20 particles with the Gaussian core exp(−2r²) in a periodic 3D cell

20 identical classical particles lie in a periodic cell of volume 20, which is the primitive cell of a bcc lattice. They and their images interact by v(r) = exp(−2r²). Enclose e₀, the least value of the energy per particle e.

Bounds are rounded outwards (lower ones down, upper ones up). Gaps come from the printed bounds.

The edges are 2.962, 2.962, 2.962, and the wave exp(2πik·x) with indices (n₁ n₂ n₃) has k² = q/5.848, where q = n₁² + n₂² + n₃² + n₁n₂ + n₁n₃ + n₂n₃. Take Ewald's split v = s + w with w = v and s = 0, as this Gaussian is wide, and let a hat denote the Fourier transform. Then e = b + ½ Σ s(r) + ½ Σ m ŵ(k). The first sum is over a particle's partners and images, averaged over particles, and the second over k ≠ 0, with m = |Σ exp(2πik·x)|²/400. The constant is b = [ŵ(0) − w(0)]/2 = 0.48435. Both sums are nonnegative, so e₀ ≥ 0.4843.

A Bravais lattice fits if its reciprocal basis has integer indices with determinant ±20. The best found are:
basis | q | first three r (partners) | ½ Σ m ŵ | e, at most
(1 0 2) (3 −2 0) (2 1 −3) | 7, 7, 7 | 1.081 (4), 1.147 (8), 1.529 (4) | 0.0246 | 0.5090
(3 −1 −1) (1 −3 1) (1 0 2) | 6, 6, 7 | 0.967 (2), 1.054 (2), 1.108 (2) | 0.0338 | 0.5182
(2 1 −2) (1 −3 0) (1 0 2) | 5, 7, 7 | 0.979 (2), 1.008 (2), 1.118 (2) | 0.0420 | 0.5264
(1 2 −2) (1 0 2) (3 −2 0) | 5, 7, 7 | 1.012 (4), 1.081 (4), 1.481 (8) | 0.0424 | 0.5268
None of 304 numerical descents beats the first.

Following Delsarte and Yudin, move a function g(x) = Σ g_k cos(2πk·x)/20 from the first sum to the second. Both stay nonnegative if g lies below s summed over images and g_k ≥ −ŵ(k), and the bound rises by [g₀ − g(0)]/2. Linear programs find g, and Taylor bounds on boxes prove the inequality. Gaps are relative to the 0.0247 between b and the upper bound. Unused waves have g_k = 0, so their ½ Σ m ŵ is dropped, which is listed for the best trial on the same scale. The relaxed (dual) optimum can give an unused wave an impossible m ≤ −0.002, and the first with k² < 5.5 is named.
q up to | waves | lower bound | gap | dropped | violated | seconds
2 | 18 | no gain | – | 100% | – | 0.06
4 | 54 | no gain | – | 100% | m(5 −1 −2) = −0.0021 | 0.07
7 | 134 | 0.5003 | 35% | 13% | m(3 1 −1) = −0.057 | 0.3
13 | 320 | 0.5073 | 6.9% | under 0.1% | m(4 1 −2) = −0.096 | 0.8
21 | 602 | 0.5079 | 4.5% | under 0.1% | m(6 −1 −1) = −0.12 | 1.6
28 | 934 | 0.5079 | 4.5% | under 0.1% | – | 2.3
So 0.5079 ≤ e₀ ≤ 0.5090.

Some waves of the best certificate, with m averaged over those related by symmetry (uncertified; 0 means zero within the solvers' tolerance):
indices | number | q | k | ŵ | ŵ + g_k | m, relaxed | m, trial
(1 0 0) | 12 | 1 | 0.414 | 0.847 | 0.768 | 0 | 0
(1 1 −1) | 6 | 2 | 0.585 | 0.364 | 0.311 | 0 | 0
(2 0 −1) | 24 | 3 | 0.716 | 0.157 | 0.120 | 0 | 0
(2 0 0) | 12 | 4 | 0.827 | 0.0673 | 0.0429 | 0 | 0
(2 1 −1) | 24 | 5 | 0.925 | 0.0290 | 0.0135 | 0 | 0
(3 −1 −1) | 8 | 6 | 1.013 | 0.0125 | 0.00283 | 0 | 0
(3 0 −1) | 48 | 7 | 1.094 | 0.00536 | 0 | 0.15 | 0.17
(2 2 −2) | 6 | 8 | 1.170 | 0.00230 | 0 | 0.16 | 0.33
(3 0 0) | 12 | 9 | 1.241 | 0.000991 | 0 | 0.21 | 0
(3 1 −2) | 24 | 9 | 1.241 | 0.000991 | 0 | 0.12 | 0
(3 1 −1) | 24 | 10 | 1.308 | 0.000426 | 0.00020 | 0 | 0.17
Over all waves, and from unrounded values, the trial's ½ Σ (ŵ + g_k) m is 48% of the gap, with 40% from (3 1 −1), and its pairs' s − g is the rest.

The infinite bcc crystal has e = 0.5079. That lies within the enclosure, so no frustration is proved.